Building the Kantorovich potential of three dipoles on 7 sites of a triangular lattice

A finite lattice model has three dipoles, at most one per site. Along two unit vectors at 60°, the sites are A (2,0), B (0,1), C (2,1), D (3,1), E (0,2), F (1,2), G (0,3):

     A
  B   C D
   E F
    G

The dipolar pair energy 200/r³ is rounded to w = 200, 38, 25, 11, 7 at squared distances r² = 1, 3, 4, 7, 9. The mean occupations are ρ = A 0.8, B 0.35, C 0.35, D 0.15, E 0.8, F 0.3, G 0.25. A plan is a mixture of configurations (lists of occupied sites) with these means, and V is the least mean repulsion of any plan. No quantum state with these occupations has less.

The pair energies are
   B   C   D   E   F   G
A 38 200  38  25  38  11
B     25   7 200  38  25
C        200  38 200  25
D             11  38  11
E                200 200
F                    200

Given any potential u on the sites, call a configuration's repulsion minus its sum of u its net energy. If c is the lowest of the 35 net energies, averaging gives V ≥ c + Σ u_i ρ_i. Start from the Hartree potential Σ_{j≠i} w_ij ρ_j, rounded: u = A 123, B 218, C 295, D 126, E 215, F 329, G 248. The lowest is BCG, with c = 75 − 218 − 295 − 248 = −686, so V ≥ −686 + 629.55 = −56.45.

If every lowest configuration has at most k dipoles in a set S, but ρ(S) > k, raising u on S by δ gains δ(ρ(S) − k), until a fuller configuration ties. Each step scans many sets for an S with a large gain. It lists the configurations that are lowest, then one that ties with them soonest and its present net energy.
1. S = AE has ρ = 1.6 but gets none from BCG. ABF has 1 there, at 114 − 123 − 218 − 329 = −556, so δ = 130. Now u = (253, 218, 295, 126, 345, 329, 248), c = −686, V ≥ 151.55.
2. S = ACE has ρ = 1.95 but gets 1 from ABF, BCG. AEF has 2 there, at 263 − 253 − 345 − 329 = −664, so δ = 22. Now u = (275, 218, 317, 126, 367, 329, 248), c = −708, V ≥ 172.45.
3. S = BE has ρ = 1.15 but gets 1 from ABF, AEF, BCG. BCE has 2 there, at 263 − 218 − 317 − 367 = −639, so δ = 69. Now u = (275, 287, 317, 126, 436, 329, 248), c = −777, V ≥ 182.8.
4. S = ABEG has ρ = 2.2 but gets 2 from ABF, AEF, BCE, BCG. ABG has 3 there, at 74 − 275 − 287 − 248 = −736, so δ = 41. Now u = (316, 328, 317, 126, 477, 329, 289), c = −859, V ≥ 191.
5. S = ACDEG has ρ = 2.35 but gets at most 2 from ABF, ABG, AEF, BCE, BCG. ACE has 3 there, at 263 − 316 − 317 − 477 = −847, so δ = 12. Now u = (328, 328, 329, 138, 489, 329, 301), c = −883, V ≥ 195.2.
6. S = D has ρ = 0.15 but gets none from ABG, ACE, AEF, BCE, BCG. ADE has 1 there, at 74 − 328 − 138 − 489 = −881, so δ = 2. Now u = (328, 328, 329, 140, 489, 329, 301), c = −883, V ≥ 195.5.
7. S = EG has ρ = 1.05 but gets 1 from ABG, ACE, ADE, AEF, BCE, BCG. AEG has 2 there, at 236 − 328 − 489 − 301 = −882, so δ = 1. Now u = (328, 328, 329, 140, 490, 329, 302), c = −884, V ≥ 195.55.

The lowest configurations can now be mixed into ρ, and such a plan attains the bound:
probability | configuration | repulsion | sum of u
0.3 | AEF | 25 + 38 + 200 = 263 | 1147
0.15 | ABG | 38 + 11 + 25 = 74 | 958
0.15 | ACE | 200 + 25 + 38 = 263 | 1147
0.15 | ADE | 38 + 25 + 11 = 74 | 958
0.15 | BCE | 25 + 200 + 38 = 263 | 1147
0.05 | AEG | 25 + 11 + 200 = 236 | 1120
0.05 | BCG | 25 + 25 + 25 = 75 | 959
Hence V = 0.3·263 + 0.15·74 + 0.15·263 + 0.15·74 + 0.15·263 + 0.05·236 + 0.05·75 = 195.55, which is 119.35 below the mean field, Σ_{i<j} w_ij ρ_i ρ_j ≈ 314.9. Relative to that 119.35, the gap was 211% initially, 19% after step 2, 3.8% after step 4 and 0.042% after step 6.